Closed-form bounds for a benzenoid C₃₀H₁₈ hydrocarbon of seven rings in the Hubbard model

The molecule is C₃₀H₁₈, with the SMILES c1ccc2c(c1)ccc1c2ccc2ccc3c(ccc4ccc5ccccc5c43)c21. Its 30 carbons, numbered in that order, have one π orbital each, and the 36 bonds are 1–2–3–4–5–6, 7–8–…–29, 1–6, 4–10, 5–7, 9–30, 13–30, 16–29, 17–30, 20–29 and 23–28. The Hamiltonian is H = −t Σ hᵢⱼ + U Σ nᵢ↑nᵢ↓, where hᵢⱼ = Σσ (c†ᵢσ cⱼσ + h.c.) hops along a bond. Here t = 1 and U = 2, so energies are in units of t.

We bracket E₀, the lowest energy of this finite lattice model with 30 π electrons, from the bond graph and its spectrum. Working figures are rounded, while bounds come from interval arithmetic.

Bounds are rounded outwards (lower ones down, upper ones up), and working figures to the nearest. Gaps and percentages come from the printed bounds, and a percentage after “at least” is rounded down.

The graph is bipartite, with the 15 atoms 1, 3, 5, 8, 10, 12, 14, 16, 18, 20, 22, 24, 26, 28 and 30 on one sublattice and 15 on the other, so by Lieb's theorem the ground state has spin 0. Its adjacency matrix A has no zero eigenvalues, and the eigenvalues are ±x, where y = x² solves y¹⁵ − 36y¹⁴ + 576y¹³ − … − 1156 = 0. So x = 2.5826, 2.4259, 2.1915, 1.9194, 1.6872, 1.5741, 1.4142 (twice), 1.2379, 1.1447, 1, 0.8545, 0.6904, 0.5684 and 0.5111. Dropping the repulsion gives E₀ ≥ −2Σx ≥ −42.433.

Langer and Mattis's bound splits H − 15 by spin, into two copies of Tσ + 0.5Σsᵢ(nᵢσ − ½), where Tσ is one spin's hopping and sᵢ = 2nᵢ,−σ − 1 = ±1 is conserved. With s the diagonal matrix of those signs, each is at least −½tr√(A² + 0.25 − 0.5(As + sA)). Changing sign on one sublattice reverses only the last term, so by concavity it can be dropped:
E₀ ≥ 15 − tr√(A² + 0.25) ≈ 15 − 2(2.6306 + 2.4769 + 2.2478 + 1.9835 + 1.7597 + 1.6516 + 2×1.5000 + 1.3351 + 1.2491 + 1.1180 + 0.9900 + 0.8524 + 0.7570 + 0.7150) = −30.5334, and the certified bound is E₀ ≥ −30.534.

Counting closed walks avoids the eigenvalues. From tr A² = 72, Jensen's inequality gives E₀ ≥ 15 − 30√(12/5 + 0.25) ≥ −33.837. The graph has 36 bonds, 54 two-bond paths, 83 three-bond paths, 12 three-armed stars and seven 6-cycles, so tr A⁴ = 2×36 + 4×54 = 288 and tr A⁶ = 2×36 + 12×54 + 6×83 + 12×12 + 12×7 = 1446. The Gauss rule with these moments of y = x² has nodes at the roots of 96y² − 629y + 588, 1.1295 and 5.4225, with weights 21.1219 and 8.8781. It can only overestimate √(y + 0.25), whose fourth derivative is negative, so E₀ ≥ −30.954, which recovers 87% of the 3.303 that Jensen lost.

From above, the free determinant has double occupancy 1/4 on each atom, so E₀ ≤ 15 − 2Σx ≤ −27.432.

The free determinant Φ can also be mixed with Σ(nᵢ↑ − ½)(nᵢ↓ − ½)Φ. Φ's bond orders pᵢⱼ = (sign A)ᵢⱼ run from 0.473 on 4–10 to 0.764 on 21–22. Before rounding, they have Σp⁴ = 5.105 over all pairs and Σp³ = 7.895 over bonds. By Wick's theorem the new state has norm² v = (30 + 2×5.105)/16 = 2.513, and lies (42.432 + 2×7.895)/(4v) = 5.792 above Φ. This two-state mixture has about −27.432 + 2.896 − √(2.896² + 4v), and gives E₀ ≤ −28.830.

With the two-state mixture, −30.534 ≤ E₀ ≤ −28.830, a gap of 5.9% of that state's binding energy from separate atoms. A matrix-product state of bond dimension 200 reaches −29.317, so at least 28% of that gap is on the upper side. Redoing the closed-form constructions at other U gives:

U | E₀ ≥ | ≤ free determinant | ≤ two-state mixture | gap to the best of these
0.25 | −40.610 | −40.557 | −40.584 | 0.064%
0.5 | −38.892 | −38.682 | −38.788 | 0.27%
1 | −35.753 | −34.932 | −35.337 | 1.2%
3 | −26.437 | −19.932 | −22.604 | 17%
4 | −23.173 | −12.432 | −16.507 | 40%